Ranking eight arrangements of two electrons on charges 1, 1/2, 1/2 and 1/2 at R = 3 bohr

Two electrons move in the continuum around fixed charges Z = 1, 1/2, 1/2 and 1/2. In atomic units Ĥ is the sum of h = −∇²/2 − ΣZ/r for each electron and the Coulomb energies among the electrons and among the centres. With R = 3, the shapes are:
(a) X(1), X(2), X(3) and X(4) lie on a line in that order, with spacing R, with charges (1, 1/2, 1/2, 1/2) (C∞v)
(b) X(1), X(2), X(3) and X(4) lie on a line in that order, with spacing R, with charges (1/2, 1, 1/2, 1/2) (C∞v)
(c) X(2), X(3) and X(4) form an equilateral triangle, at a distance R from X(1) at its centre, with charges (1, 1/2, 1/2, 1/2) (D3h)
(d) X(2), X(3) and X(4) form an equilateral triangle, at a distance R from X(1) at its centre, with charges (1/2, 1, 1/2, 1/2) (C2v, in the yz plane)
(e) X(1), X(2), X(3) and X(4) go round a square of side R, with charges (1, 1/2, 1/2, 1/2) (C2v, in the yz plane)
(f) X(1), X(2), X(3) and X(4) form a regular tetrahedron of edge R, with charges (1, 1/2, 1/2, 1/2) (C3v)
(g) X(1), X(2), X(3) and X(4) go round a rhombus of side R, whose angle at X(1) is 60°, with charges (1, 1/2, 1/2, 1/2) (C2v, in the yz plane)
(h) X(1), X(2), X(3) and X(4) go round a rhombus of side R, whose angle at X(1) is 60°, with charges (1/2, 1, 1/2, 1/2) (C2v, in the yz plane)
How are their lowest singlets and triplets ordered?

Bounds are rounded outwards (lower ones down, upper ones up). Widths come from the printed bounds.

Each shape's own Coulomb energy, and certified bounds on its lowest one-electron levels, are:

shape | centres' energy | lower bounds on the levels of h
(a) | 2·(1/4)/3 + (1/2)/3 + (1/4)/6 + (1/2)/6 + (1/2)/9 ≈ 0.514 | 1σ −0.8236, 2σ −0.6281, 3σ −0.4893
(b) | (1/4)/3 + 2·(1/2)/3 + (1/4)/6 + (1/2)/6 + (1/4)/9 ≈ 0.569 | 1σ −0.9214, 2σ −0.6174, 3σ −0.4905
(c) | 3·(1/2)/3 + 3·(1/4)/5.196 ≈ 0.644 | 1a₁′ −1.0008, 1e′ −0.5877, 2a₁′ −0.4969
(d) | 2·(1/4)/3 + (1/2)/3 + (1/4)/5.196 + 2·(1/2)/5.196 ≈ 0.574 | 1a₁ −0.8847, 2a₁ −0.6702, 1b₂ −0.5265
(e) | 2·(1/4)/3 + 2·(1/2)/3 + (1/4)/4.243 + (1/2)/4.243 ≈ 0.677 | 1a₁ −0.9769, 2a₁ −0.6894, 1b₂ −0.6077
(f) | 3·(1/4)/3 + 3·(1/2)/3 = 0.75 | 1a₁ −1.0385, 2a₁ −0.7130, 1e −0.5938
(g) | 3·(1/4)/3 + 2·(1/2)/3 + (1/2)/5.196 ≈ 0.680 | 1a₁ −0.9655, 2a₁ −0.7172, 1b₂ −0.5710
(h) | 2·(1/4)/3 + 3·(1/2)/3 + (1/4)/5.196 ≈ 0.715 | 1a₁ −1.0235, 2a₁ −0.6689, 1b₂ −0.6361

The electrons' repulsion is positive, so filling those levels gives a lower bound, called bare. Bazley's bound restores part of the repulsion, by the Cauchy–Schwarz inequality 1/r₁₂ ≥ (Q r₁₂ Q)⁻¹ on a set Q of orbital pairs. Correlated Gaussians give the upper bound. If that lies below Bazley's bound ρ on the next level of the same symmetry (or a later one, if several are treated together), their residual, weighted by the inverse kinetic energy, gives a third lower bound (Temple and Lehmann). The lowest singlet has no node and so is totally symmetric, while for other spins the lower bounds are taken over every symmetry and Gaussians are tried in the likeliest. The leading configurations' weights are uncertified. Energies below include the centres' own, unrounded. Each enclosure's width is divided by the difference between the table's highest and lowest upper bounds, and braces group overlapping enclosures.

singlet | lowest found | bare | Bazley | best enclosure | width
(a) | ¹Σ⁺ 1σ 2σ 60% | −1.134 | −0.760 | [−0.7573861, −0.7573223] | 0.062%
(b) | ¹Σ⁺ (1σ)² 67% | −1.274 | −0.810 | [−0.7977180, −0.7976540] | 0.063%
(c) | ¹A₁′ (1a₁′)² 81% | −1.358 | −0.865 | [−0.85127068, −0.85126939] | 0.0013%
(d) | ¹A₁ (1a₁)² 61% | −1.196 | −0.797 | [−0.7886646, −0.7886424] | 0.022%
(e) | ¹A₁ (1a₁)² 74% | −1.278 | −0.837 | [−0.8277045, −0.8276869] | 0.017%
(f) | ¹A₁ (1a₁)² 82% | −1.327 | −0.872 | [−0.8594758, −0.8594494] | 0.026%
(g) | ¹A₁ (1a₁)² 72% | −1.252 | −0.830 | [−0.8212048, −0.8211844] | 0.020%
(h) | ¹A₁ (1a₁)² 81% | −1.333 | −0.865 | [−0.8529862, −0.8529724] | 0.014%

So (f) < (h) < (c) < (e) < (g) < (b) < (d) < (a), with (f) the lowest of these by at least 0.0064632. Of 28 comparisons with the upper bounds, the bare bounds settle 0, Bazley's 24 and the best 28. Without the centres' energy the order is (f) < (h) < (e) < (g) < (c) < (b) < (d) < (a).

triplet | lowest found | bare | Bazley | best enclosure | width
(a) | ³Σ⁺ 1σ 2σ 84% | −0.938 | −0.745 | [−0.7439861, −0.7439580] | 0.034%
(b) | ³Σ⁺ 1σ 2σ 87% | −0.970 | −0.729 | [−0.7260370, −0.7259883] | 0.058%
(c) | ³E′ 1a₁′ 1e′ 93% | −0.945 | −0.664 | [−0.6606698, −0.6606569] | 0.015%
(d) | ³A₁ 1a₁ 2a₁ 94% | −0.982 | −0.735 | [−0.7320156, −0.7319993] | 0.020%
(e) | ³A₁ 1a₁ 2a₁ 95% | −0.990 | −0.721 | [−0.7181472, −0.7181280] | 0.023%
(f) | ³A₁ 1a₁ 2a₁ 95% | −1.002 | −0.703 | [−0.6988369, −0.6987924] | 0.053%
(g) | ³A₁ 1a₁ 2a₁ 94% | −1.004 | −0.740 | [−0.7371122, −0.7370973] | 0.018%
(h) | ³A₁ 1a₁ 2a₁ 95% | −0.978 | −0.685 | [−0.6804401, −0.6803843] | 0.067%

So (a) < (g) < (d) < (b) < (e) < (f) < (h) < (c), with (a) the lowest of these by at least 0.0068458. Of 28 comparisons with the upper bounds, the bare bounds settle 0, Bazley's 28 and the best 28. Without the centres' energy the order is (f) < (g) < (h) < (e) < (d) < (c) < (b) < (a).